Γ₈⊗t₂ Jahn–Teller model: which of two sectors lies lower

An electronic quartet is coupled to three degenerate vibrations aᵢ through Hermitian 4×4 matrices with ΓᵢΓₖ + ΓₖΓᵢ = 2δᵢₖ. Their number of quanta, N = Σaᵢ†aᵢ, has no cut-off, and in units of one quantum
H = N + 1.5ΣᵢΓᵢ(aᵢ + aᵢ†).
E₁ is the lowest energy among the states that H connects to a state with no quanta, and E₂ the same for a state of one quantum that ΣΓᵢaᵢ annihilates. Enclose E₂ − E₁.

Bounds are rounded outwards (lower ones down, upper ones up), and pivots are rounded down. Gaps come from the printed numbers.

First sector. With A = ΣΓᵢaᵢ, anticommutation gives AA† + A†A = 2N + 3. So repeated A† generates a chain from N = 0, along which A†A takes the values 0, 3, 2, 5, 4, …. In this chain d(n) = ⟨n|H|n⟩ and β(n) = ⟨n−1|H|n⟩², counting sites from 0.
d(2j) = 2j, β(2j) = 2.25(2j).
d(2j+1) = 2j + 1, β(2j+1) = 2.25(2j+3).
Thus d = 0, 1, 2, 3, 4, 5, 6, 7, … and β = 0, 6.75, 4.5, 11.25, 9, 15.75, 13.5, 20.25, ….

Second sector. The other chain is built likewise from N = 1, along which A†A takes the values 0, 5, 2, 7, 4, ….
d(2j) = 2j + 1, β(2j) = 2.25(2j).
d(2j+1) = 2j + 2, β(2j+1) = 2.25(2j+5).
Thus d = 1, 2, 3, 4, 5, 6, 7, 8, … and β = 0, 11.25, 4.5, 15.75, 9, 20.25, 13.5, 24.75, ….

In the first sector, ψ = (42, −50, 45, −37, 24, −16, 8, −4) has Σψ² = 8570 and Σdψ² = 2500 + 4050 + 4107 + 2304 + 1280 + 384 + 112 = 14737, and the links subtract 2(2100√6.75 + 2250√4.5 + 1665√11.25 + 888√9 + 384√15.75 + 128√13.5 + 32√20.25) ≥ 41231.5, so ⟨H⟩ ≤ (14737 − 41231.5)/8570 ≤ −3.091. For any weight q > 0, a link can lower the energy by at most qψ(n)² + (β/q)ψ(n−1)², by a completed square. So H ≥ diag R, with R(n) = d(n) − q(n) − β(n+1)/q(n+1) and q(0) = 0. In the second sector, q(2j) = 0.9(2j) and q(2j+1) = 0.625(2j+5) give
R(2j) = 2j + 1 − 0.9(2j) − 3.6 = 0.2j − 2.6,
R(2j+1) = 2j + 2 − 0.625(2j+5) − 2.5 = 0.75j − 3.625.
Beyond site 7, R(n) ≥ R(8) = −1.8 ≥ x = −2.765, so there the pivots of H − x, eliminated inwards by p(n) = d(n) − x − β(n+1)/p(n+1), are at least q(n). From q(8) = 7.2, rounding down:
p(7): 10.765 − 18/7.2 → 8.265
p(6): 9.765 − 24.75/8.265 → 6.77
p(5): 8.765 − 13.5/6.77 → 6.77
p(4): 7.765 − 20.25/6.77 → 4.773
p(3): 6.765 − 9/4.773 → 4.879
p(2): 5.765 − 15.75/4.879 → 2.536
p(1): 4.765 − 4.5/2.536 → 2.99
p(0): 3.765 − 11.25/2.99 → 0.002
All are positive, so E₂ ≥ −2.765 > −3.091 ≥ E₁.

Conversely, for E₂, ψ = (45, −50, 42, −34, 21, −14, 7, −3) has Σψ² = 8140 and Σdψ² = 2025 + 5000 + 5292 + 4624 + 2205 + 1176 + 343 + 72 = 20737, and the links subtract 2(2250√11.25 + 2100√4.5 + 1428√15.75 + 714√9 + 294√20.25 + 98√13.5 + 21√24.75) ≥ 43196.5, so ⟨H⟩ ≤ (20737 − 43196.5)/8140 ≤ −2.759. For E₁, q(2j) = 0.9(2j) and q(2j+1) = 0.75(2j+3) give
R(2j) = 2j − 0.9(2j) − 3 = 0.2j − 3,
R(2j+1) = 2j + 1 − 0.75(2j+3) − 2.5 = 0.5j − 3.75.
Beyond site 7, R(n) ≥ R(8) = −2.2 ≥ x = −3.099, and from q(8) = 7.2:
p(7): 10.099 − 18/7.2 → 7.599
p(6): 9.099 − 20.25/7.599 → 6.434
p(5): 8.099 − 13.5/6.434 → 6
p(4): 7.099 − 15.75/6 → 4.474
p(3): 6.099 − 9/4.474 → 4.087
p(2): 5.099 − 11.25/4.087 → 2.346
p(1): 4.099 − 4.5/2.346 → 2.18
p(0): 3.099 − 6.75/2.18 → 0.002
Hence 0.326 ≤ E₂ − E₁ ≤ −2.759 + 3.099 = 0.34.

With more digits, and the two gaps' sum relative to the splitting of about 0.334:
last site kept | E₁ | E₂ | both gaps/splitting | decided | time
1 | [−3.46, −2.14] | [−3.19, −1.89] | 7.8 | no | 7 ms
3 | [−3.20, −2.87] | [−2.88, −2.56] | 1.9 | no | 9 ms
5 | [−3.113, −3.056] | [−2.779, −2.730] | 0.32 | yes | 10 ms
8 | [−3.0972, −3.0954] | [−2.7632, −2.7617] | 0.0099 | yes | 7 ms
11 | [−3.096698, −3.096682] | [−2.762688, −2.762677] | 8.1e-5 | yes | 9 ms
So 0.333994 ≤ E₂ − E₁ ≤ 0.334021 from the last row, against 1 without the coupling. The last row's upper states have ⟨N⟩ ≈ 1.76, against ⟨N⟩ ≈ 2.57 (uncertified).

With the couplings scaled by λ:
λ | E₂ − E₁
0.25 | [0.838, 0.839]
0.5 | [0.640, 0.641]
0.75 | [0.471, 0.472]
1 | [0.333, 0.335]
1.25 | [0.231, 0.232]
1.5 | [0.162, 0.163]
2 | [0.0894, 0.0895]